An exciton in a square quantum well

An electron and a hole with m_h/m_e = 1 lie between hard walls at z = 0 and 0.5. With p their relative momentum in the plane and r their distance, H = ½p² − 0.25∂²/∂z_e² − 0.25∂²/∂z_h² − 1/r, in effective atomic units. In the continuum, enclose E, the second level with L_z = 0 that is even about the midplane, measured from 2π².

Bounds are rounded outwards (lower ones down, upper ones up), with the costs Δ rounded down, and θ and the lowest K up. Percentages come from the printed bounds, and the one after “at most” is rounded up.

With ρ the distance in the plane, 1/r ≤ 1/ρ gives the two-dimensional level n = 3/2, E ≥ −2/9.

Subband n is sin(nπz/0.5). The next six pairs of electron and hole subbands of even parity, (2, 2), (1, 3), (3, 1), (3, 3), (2, 4) and (4, 2), cost 3, 4, 4, 8, 9 and 9 times 2π² more than the lowest, or at least Δ = 59.2, 78.9, 78.9, 157, 177 and 177. Hydrogen's ground state gives ⟨1/r⟩ ≤ √(2⟨K⟩) for the whole kinetic energy K. The ratio of that bound to K's excess over the threshold falls as K grows. So in the higher subbands it is greatest at their lowest K, about 79, where it's √158/59.2 ≤ θ = 0.22. So 0.78Δ is left after the attraction. Let V(ρ) be the elements of 1/r from the lowest subband, with V₁ the diagonal one. Keeping that subband alone, the planar well of depth V₁ bounds E from above. Completing a square with each higher subband's remaining cost gives the deeper well W = V₁ + ΣV²/(0.78Δ), which bounds it from below. The table shows three of the V. Its W sums five, unrounded, and charges the rest of the variance to the sixth Δ.
ρ | 1/ρ | V₁ | V to (2, 2) | V to (1, 3) | V to (3, 1) | variance of 1/r | W | 0.99/ρ + 0.005
0.02 | 50.0 | 16.0 | 6.4 | −3.3 | −3.3 | 160 | 18.0 | 49.5
0.04 | 25.0 | 12.0 | 3.9 | −2.1 | −2.1 | 44 | 12.7 | 24.8
0.08 | 12.5 | 8.34 | 2.0 | −1.1 | −1.1 | 8.2 | 8.48 | 12.4
0.2 | 5.00 | 4.37 | 0.46 | −0.26 | −0.26 | 0.37 | 4.38 | 4.96
0.3 | 3.33 | 3.10 | 0.19 | −0.11 | −0.11 | 0.063 | 3.10 | 3.31
0.6 | 1.67 | 1.63 | 0.033 | −0.019 | −0.019 | 0.0018 | 1.63 | 1.66
1 | 1.00 | 0.992 | 0.0077 | −0.0045 | −0.0045 | 1.0e-4 | 0.992 | 0.995
3 | 0.333 | 0.333 | 3.0e-4 | −1.7e-4 | −1.7e-4 | 1.5e-7 | 0.333 | 0.335
5 | 0.200 | 0.200 | 6.5e-5 | −3.8e-5 | −3.8e-5 | 7.2e-9 | 0.200 | 0.203
10 | 0.100 | 0.100 | 8.1e-6 | −4.7e-6 | −4.7e-6 | 1.1e-10 | 0.100 | 0.104
The last column is proved to exceed W, so E ≥ −0.005 − 0.99²/(2·1.5²) ≥ −0.223, which gains nothing. The mean squared separation along z is 0.25·(1/6 − 1/π²) ≈ 0.01634, so far out V₁ ≈ 1/ρ − 0.00817/ρ³.

Fine staircases put V₁'s level between −0.19229 and −0.19201, so E ≤ −0.19201. All the V² add up to the variance of 1/r in the lowest subband, so W's sum can stop after a few terms, with the remainder charged to the next Δ:
terms | next Δ | lower | gap/binding | seconds
0 | 59.2 | −0.19398 | 1.0% | 0.8
1 | 78.9 | −0.19367 | 0.86% | 0.8
2 | 78.9 | −0.19367 | 0.86% | 0.7
3 | 157 | −0.19330 | 0.67% | 0.7
5 | 177 | −0.19327 | 0.66% | 0.7
So one subband misses at most 0.66% of the binding energy, which is taken at the upper bound. The staircases' own error is 22% of the last gap.

The one-subband state has ⟨ρ⟩ ≈ 4.03 and ⟨V₁⟩ ≈ 0.365, and ⟨V²⟩/Δ is 0.021/59.2 ≈ 3.5e-4 for (2, 2), 0.0059/78.9 ≈ 7.5e-5 for (1, 3), 0.0059/78.9 ≈ 7.5e-5 for (3, 1), 0.0086/157 ≈ 5.5e-5 for (3, 3) and 0.0021/177 ≈ 1.2e-5 for (2, 4) (uncertified).

Scaling the width, with each E measured from its own subband:
width | θ | lower | upper | gap/binding
0.15 | 0.064 | −0.209526 | −0.209286 | 0.11%
0.3 | 0.13 | −0.201242 | −0.200677 | 0.28%
0.4 | 0.18 | −0.196926 | −0.196055 | 0.44%
0.5 | 0.22 | −0.19327 | −0.19201 | 0.66%
0.6 | 0.26 | −0.19014 | −0.18842 | 0.91%